Exactly solvable pieces for the mixed-spin (1, 1/2) Heisenberg model on the pendant-spin quartz net, J = (1, 1)

Spins 1 (A sites) and 1/2 (B sites) sit on the infinite quartz net with one extra site hanging from every site. Its 3D cell has six sites (A1 to A3, B1 to B3), and A2(−1,−1,0) is A2 shifted by (−1,−1,0) cells. Each cell's nine bonds form two symmetry classes:
class 1, J₁ = 1: A1–A2, A1–A2(−1,−1,0), A1–A3(0,0,1), A1–A3(0,−1,1), A2–A3, A2–A3(1,0,0) (making a connected net)
class 2, J₂ = 1: A1–B1, A2–B2, A3–B3 (to the pendant sites, making dimers)
H = Σ J Sᵢ·Sⱼ counts each bond once, with ħ = 1. Bound the ground-state energy per site, e.

Decimal bounds are rounded outwards (lower ones down, upper ones up). Gaps and percentages come from the printed numbers.

Let cₖ be the mean of ⟨S·S⟩ over class k. The classes have 1 and 1/2 bonds per site, so e = c₁ + (1/2)c₂. An operator inequality on a small piece, averaged over its symmetry copies, constrains c₁ and c₂ in any state. Minimizing e under such constraints gives a lower bound. A piece's sites are numbered as listed, and a sum of spins shares its letter with its quantum number.

Single bonds allow −2 ≤ c₁ ≤ 1 for spins 1 and 1 and −1 ≤ c₂ ≤ 1/2 for spins 1/2 and 1, so e ≥ −5/2, with the optimum c = (−2, −1).

Stars.
(a) On the five-arm star {A1, B1, A2, A3(0,0,1), A2(−1,−1,0), A3(0,−1,1)}, K = S₂+…+S₆ and T = S₁+K give S₁·K = (1/2)T(T+1) − (1/2)K(K+1) − 1, with minimum −11/2 at (K, T) = (9/2, 7/2) (next −9/2 at (7/2, 5/2), then −7/2 at (5/2, 3/2)). Its bonds 1–3, 1–4, 1–5, 1–6 (class 1) and 1–2 (class 2) give 4c₁ + c₂ ≥ −11/2, which the last optimum's −9 violates.
By c₂ ≥ −1 and (a), e = (1/4)c₂ + (1/4)(4c₁ + c₂) ≥ −1/4 − 11/8 = −13/8, now at c = (−9/8, −1).

Trial states give upper bounds.
Put A2, B1 and B3 down and A1, A3 and B2 up, reversing with each step along the third axis. Then 6 of 6 and 3 of 3 bonds are antiparallel, so c = (−1, −1/2) and e ≤ −5/4 = −1.25.
On each antiparallel bond, with i up and j down, now apply exp(−2iθ SˣᵢSʸⱼ), and write s = sin θ, u = cos θ. These gates commute, and a partner of spin S shortens a site's mean spin by u^(2S). Summing 2S over a site's partners gives m = 9 (A1, A2, A3) and 2 (B1, B2, B3). With g = uᵐ⁻¹, a gated bond's ⟨S·S⟩ is multiplied by gᵢgⱼ + s(gᵢ + gⱼ):
  c₁ = −u¹⁶ − 2su⁸
  c₂ = −(1/2)u⁹ − (1/2)su − (1/2)su⁸
At s = 0.13, c ≈ (−1.1154, −0.5882) and e ≤ −1.4095.

Each row keeps the pieces above it, except in the last column. Gaps run from the exact fractions above to the −1.4095 of the gated state, relative to its magnitude.
pieces added | inequalities kept for these pieces (the strongest for each left side) | e ≥ | gap | e ≥ from these and single bonds
single bonds | 4 | −2.5000 | 77% | −2.5000
stars | 5 | −1.6250 | 15% | −1.6250
Of the inequalities kept in all rows together, four aren't printed above, as no bound in the table needs them.

So −1.6250 ≤ e ≤ −1.4095. The gated state leaves slack 0.4118 in c₂ ≥ −1 and 0.4502 in (a). Multiplied by 1/4 and 1/4, that is 48% and 52% of the gap of 0.2155. With e ≤ −1.4095, the inequalities above force −1.341 ≤ c₁ ≤ −0.909; c₂ ≤ −0.138.

Varying J₂ alone also uses:
  4c₁ ≥ −5, from equal weights on the four-arm star {A1, A2, A3(0,0,1), A2(−1,−1,0), A3(0,−1,1)}
The bound is then a broken line:
J₂ | optimal c | e ≥
0 to 1/2 | (−5/4, −1/2) | −5/4 − (1/4)J₂
1/2 to 2 | (−9/8, −1) | −9/8 − (1/2)J₂